Is there a complete gap above band 1 of a hexagonal lattice with plane group p6?

An atom in the infinite continuum has H = −∇² + V with

V = [cos(3x − y) + cos(2x − 3y) + cos(x + 2y)] + 1.5 [cos(3x − 2y) + cos(2x + y) + cos(x − 3y)].

The coordinates are the phases bᵢ·r of the cell's reciprocal basis, so ∇² = ∂x² + ∂x∂y + ∂y², with energies in units of ħ²b₁²/2m. Reciprocal vectors G = (h, j) have integer entries, and |G|² = h² + hj + j². Bound Δ = min E₂(k) − max E₁(k), over the whole Brillouin zone of the primitive cell.

Bounds are rounded outwards (lower ones down, upper ones up), and squared distances are rounded up. Percentages and bounds on Δ come from the printed numbers, unless marked “before rounding” or “by slope”.

Term by term V ≥ −(1×3 + 1.5×3) = −7.5, and subdividing the cell proves V ≥ v = −3.76. Treated as separate oscillators (uncertified), the wells give no gap above band 1, to the digits shown.

well at (in units of π) | per primitive cell | V | curvatures κ | quanta √(2κ) | lowest level
(2/3, 4/3) | 2 | −3.75 | 13.1, 13.1 | 5.12, 5.12 | 1.37
(0.03, 0.43) | 6 | −3.32 | 5.14, 18.1 | 3.21, 6.02 | 1.30
(0, 1) | 3 | −2.50 | 4.48, 13.0 | 2.99, 5.10 | 1.55

Symmetry and time reversal leave 1/6 of the zone, a triangle with corners Γ = (0, 0), K′ = (2/3, −1/3) and K = (1/3, 1/3), where |k|² ≤ 1/3. Plane waves up to a cutoff give upper bounds. On the rest H(k) ≥ d(G) = (|G| − |k|max)² − 3.76. If every d exceeds 0.1, subtracting Σ V|G⟩⟨G|V/(d − 0.1) over them (Schur) gives a lower matrix, whose levels below 0.1 are lower bounds at every k. Where a coarse search puts the edges, the two matrices give:

G² up to | waves | least d | E₁ at K′ | E₂ at M = (1/2, 0)
3 | 13 | (√4 − 0.577)² − 3.76 ≈ −1.7 | ≤ 0.081, no lower bound | ≤ 0.251, no lower bound
4 | 19 | (√7 − 0.577)² − 3.76 ≈ 0.5 | [−14.342, −0.030] | [−2.451, 0.251]
13 | 55 | (√16 − 0.577)² − 3.76 ≈ 8.0 | [−0.461, −0.424] | [−0.307, −0.289]
27 | 97 | (√28 − 0.577)² − 3.76 ≈ 18.5 | [−0.4441, −0.4398] | [−0.3001, −0.2979]
49 | 187 | (√52 − 0.577)² − 3.76 ≈ 40.3 | [−0.442960, −0.442928] | [−0.299493, −0.299484]

With 187 waves, the symmetry points and corners show that Δ ≤ −0.299 + 0.443 = 0.144:

k | levels for V = 0 | E₁ | E₂
Γ | 0, 1 (×6) | [−0.603, −0.602] | [0.030, 0.031]
M = (1/2, 0) | 1/4 (×2) | [−0.468, −0.467] | [−0.300, −0.299]
K′ | 1/3 (×3) | [−0.443, −0.442] | [−0.228, −0.227]

In between, use that H(k) − |k|² is affine in k. Cut the domain into six cells and freeze the lowest state of each centre. Its energy is at least E₁ and convex in k, so the corners prove E₁ ≤ −0.383:

corners | top Ritz value there
Γ, (1/3, −1/6), (1/6, 1/6) | −0.595, −0.531, −0.531
(1/6, 1/6), (1/3, −1/6), (1/3, 1/12) | −0.534, −0.530, −0.493
(1/6, 1/6), (1/3, 1/12), K | −0.523, −0.494, −0.383
(1/3, −1/6), (1/2, 0), (1/3, 1/12) | −0.522, −0.432, −0.496
(1/3, −1/6), K′, (1/2, 0) | −0.504, −0.395, −0.438
(1/3, 1/12), (1/2, 0), K | −0.479, −0.453, −0.406

For E₂, cut the domain afresh, and in each cell add to the lower matrix a large multiple of the projector on the centre's lowest state. That has rank one, so the least eigenvalue μ is still at most E₂. For any point c, μ − |k − c|² is concave in k, so its least value at the corners bounds the whole cell. With rounded entries this gives E₂ ≥ −0.322:

corners | μ there | c | squared distance to c | least difference
Γ, (1/3, −1/6), (1/6, 1/6) | 0.030, −0.160, −0.160 | (0.25, 0) | 0.063, 0.021, 0.021 | −0.181
(1/6, 1/6), (1/3, −1/6), K | −0.158, −0.157, −0.303 | (0.33, 0.23) | 0.042, 0.157, 0.012 | −0.315
(1/3, −1/6), (5/12, −1/12), (1/3, 1/12) | −0.158, −0.244, −0.244 | (0.38, 0) | 0.038, 0.006, 0.006 | −0.250
(1/3, −1/6), K′, (1/2, 0) | −0.181, −0.269, −0.317 | (0.54, −0.07) | 0.073, 0.053, 0.004 | −0.322
(1/3, 1/12), (1/2, 0), K | −0.259, −0.306, −0.257 | (0.47, 0.07) | 0.018, 0.004, 0.053 | −0.310
(5/12, −1/12), (1/2, 0), (1/3, 1/12) | −0.245, −0.319, −0.245 | (1/2, 0) | 0.021, 0, 0.021 | −0.319

Conversely, E₁ ≥ −0.442960 at K and E₂ ≤ −0.299484 at M = (1/2, 0), so Δ ≤ 0.143476. The slack is the distance to that, as a share of its size. Now bisect the worst cell repeatedly, each half keeping its parent's bound if that is better. Here the corner values and distances aren't rounded. For comparison, the last column uses only that √(E + 3.76) has slope at most 1 in k, with at least as many cells.

cells | max E₁ ≤ | min E₂ ≥ | Δ ≥ | slack | time | Δ ≥, by slope
1 + 1 | −0.337 | −0.394 | −0.057 | 140% | 28 ms | −2.147
6 + 6 | −0.383 | −0.321 | 0.062 | 57% | 0.2 s | −1.093
24 + 24 | −0.4407 | −0.3012 | 0.1395 | 2.8% | 0.8 s | −0.464
100 + 100 | −0.442928 | −0.299493 | 0.143435 | 0.029% | 3.3 s | −0.129

So 0.143435 ≤ Δ ≤ 0.143476, and the gap is complete. Before rounding, the cutoff's uncertainty in the two levels behind the upper bound makes up nearly all of this interval. Discarding the cells whose bounds rule them out puts the maximum within 0.0091 of K and the minimum within 0.0079 of M = (1/2, 0), up to symmetry, so the gap is indirect.

The same proof at other depths gives:

V scaled by | max E₁ | min E₂ | Δ
0.25 | [0.274, 0.275] | [0.211, 0.212] | [−0.064, −0.062]
0.5 | [0.112, 0.113] | [0.102, 0.103] | [−0.011, −0.009]
0.75 | [−0.133, −0.132] | [−0.071, −0.070] | [0.061, 0.063]
1 | [−0.442960, −0.442928] | [−0.299493, −0.299484] | [0.143435, 0.143476]

The gap opens between 0.5 and 0.75 times this depth.